Three-photon Rabi model with a Kerr term: can a converged truncation be trusted?

A doublet (σz = ±1, σ₊ = σ₋† = |↑⟩⟨↓|) couples to an untruncated oscillator a. In units of a's quantum,
H = a†a + 1.5σz + 0.003125a†²a² + 0.05(a³ + a†³)(σ₊ + σ₋).
Among the states that H connects to |0,↓⟩ (no quanta), the lowest level seems to settle when a few are kept. Is that plateau the sector's ground energy?

Bounds are rounded outwards (lower ones down, upper ones up). Gaps and percentages come from the printed numbers, and the percentage for the plateau is rounded up.

a³σ₊ annihilates |0,↓⟩, and a†³σ₊ and a†³σ₋ alternately generate |0,↓⟩, |3,↑⟩, |6,↓⟩, |9,↑⟩, |12,↓⟩, …. In this chain d(n) = ⟨n|H|n⟩ and β(n) = ⟨n−1|H|n⟩², counting sites from 0.
|6j,↓⟩: d(2j) = 6j − 1.5 + 0.003125(6j)(6j−1) = 0.1125j² + 5.98125j − 1.5, β(2j) = 0.0025(6j)(6j−1)(6j−2).
|6j+3,↑⟩: d(2j+1) = (6j+3) + 1.5 + 0.003125(6j+3)(6j+2) = 0.1125j² + 6.09375j + 4.51875, β(2j+1) = 0.0025(6j+3)(6j+2)(6j+1).
Thus d = −1.5, 4.51875, 4.59375, 10.725, 10.9125, 17.15625, 17.45625, 23.8125, … and β = 0, 0.015, 0.3, 1.26, 3.3, 6.825, 12.24, 19.95, ….

Cut after sites 1, 2, 3, 4, 6 and 8, the chain gives the upper bounds −1.50249118, −1.50251169, −1.50251205, −1.50251206, −1.50251206 and −1.50251206.

Further along, a flat wave of alternating sign has about this energy:
n | (d(n) + d(n+1))/2 | β(n+1) | β(n+2) | mean d minus both √β
2 | 7.659375 | 1.26 | 3.3 | 4.72
4 | 14.034375 | 6.825 | 12.24 | 7.92
10 | 34.509375 | 81.84 | 107.1 | 15.1
20 | 73.134375 | 595.665 | 686.4 | 22.5
40 | 167.259375 | 4539.315 | 4882.5 | 30.0
100 | 584.634375 | 68858.265 | 70930.8 | 55.9
200 | 1730.259375 | 545416.515 | 553611.3 | 248
400 | 5709.009375 | 4341633.015 | 4374222.3 | 1534

For any weight q > 0, a link can lower the energy by at most qψ(n)² + (β/q)ψ(n−1)², by a completed square. So H ≥ diag R, with R(n) = d(n) − q(n) − β(n+1)/q(n+1) and q(0) = 0. The weights q(2j) = 0.0025(6j)(6j−1) and q(2j+1) = 0.0025(6j+3)(6j+2) give
R(2j) = 0.1125j² + 5.98125j − 1.5 − 0.0025(6j)(6j−1) − (6j+1) = 0.0225j² − 0.00375j − 2.5,
R(2j+1) = 0.1125j² + 6.09375j + 4.51875 − 0.0025(6j+3)(6j+2) − (6j+4) = 0.0225j² + 0.01875j + 0.50375.
So the lowest energy is E ≥ R(0) = −2.5.

Now keep up to 13 sites exact. Beyond site 12, R(n) ≥ R(14) = −1.42375 ≥ x = −1.50253, so there the pivots of H − x, eliminated inwards by p(n) = d(n) − x − β(n+1)/p(n+1), are at least q(n). From q(13) = 3.705, rounding down:
p(12): 39.94003 − 137.085/3.705 → 2.94003
p(11): 39.30253 − 107.1/2.94003 → 2.87433
p(10): 32.72128 − 81.84/2.87433 → 4.24855
p(9): 32.19628 − 60.9/4.24855 → 17.86197
p(8): 25.72753 − 43.875/17.86197 → 23.27119
p(7): 25.31503 − 30.36/23.27119 → 24.01041
p(6): 18.95878 − 19.95/24.01041 → 18.12789
p(5): 18.65878 − 12.24/18.12789 → 17.98357
p(4): 12.41503 − 6.825/17.98357 → 12.03551
p(3): 12.22753 − 3.3/12.03551 → 11.95334
p(2): 6.09628 − 1.26/11.95334 → 5.99087
p(1): 6.02128 − 0.3/5.99087 → 5.9712
p(0): 0.00253 − 0.015/5.9712 → 0.00001
All are positive, so E ≥ −1.50253. Each row below is a separate certificate, whose pivots keep more digits than the worked ones. With S = d(0) − E ≈ 0.00251:
last site kept | lower (pivots) | upper (chain cut there) | gap/S | time
1 | −2.49 (tail) | −1.50 | 394 | 4 ms
2 | −2.45 | −1.50 | 378 | 4 ms
4 | −2.35 | −1.50 | 339 | 6 ms
7 | −2.16 (tail) | −1.50 | 263 | 4 ms
9 | −1.96 (tail) | −1.50 | 183 | 4 ms
12 | −1.5025120639 | −1.5025120638 | 4.0e-8 | 5 ms
(tail): set by the least R further out.

So the plateau is the lowest level, to within 0.0002% of S. The last trial state peaks on site 0, |0,↓⟩, with ⟨a†a⟩ ≈ 0.00128 and ⟨σz⟩ ≈ −0.999 (uncertified). The first bound is short by 39741% of S.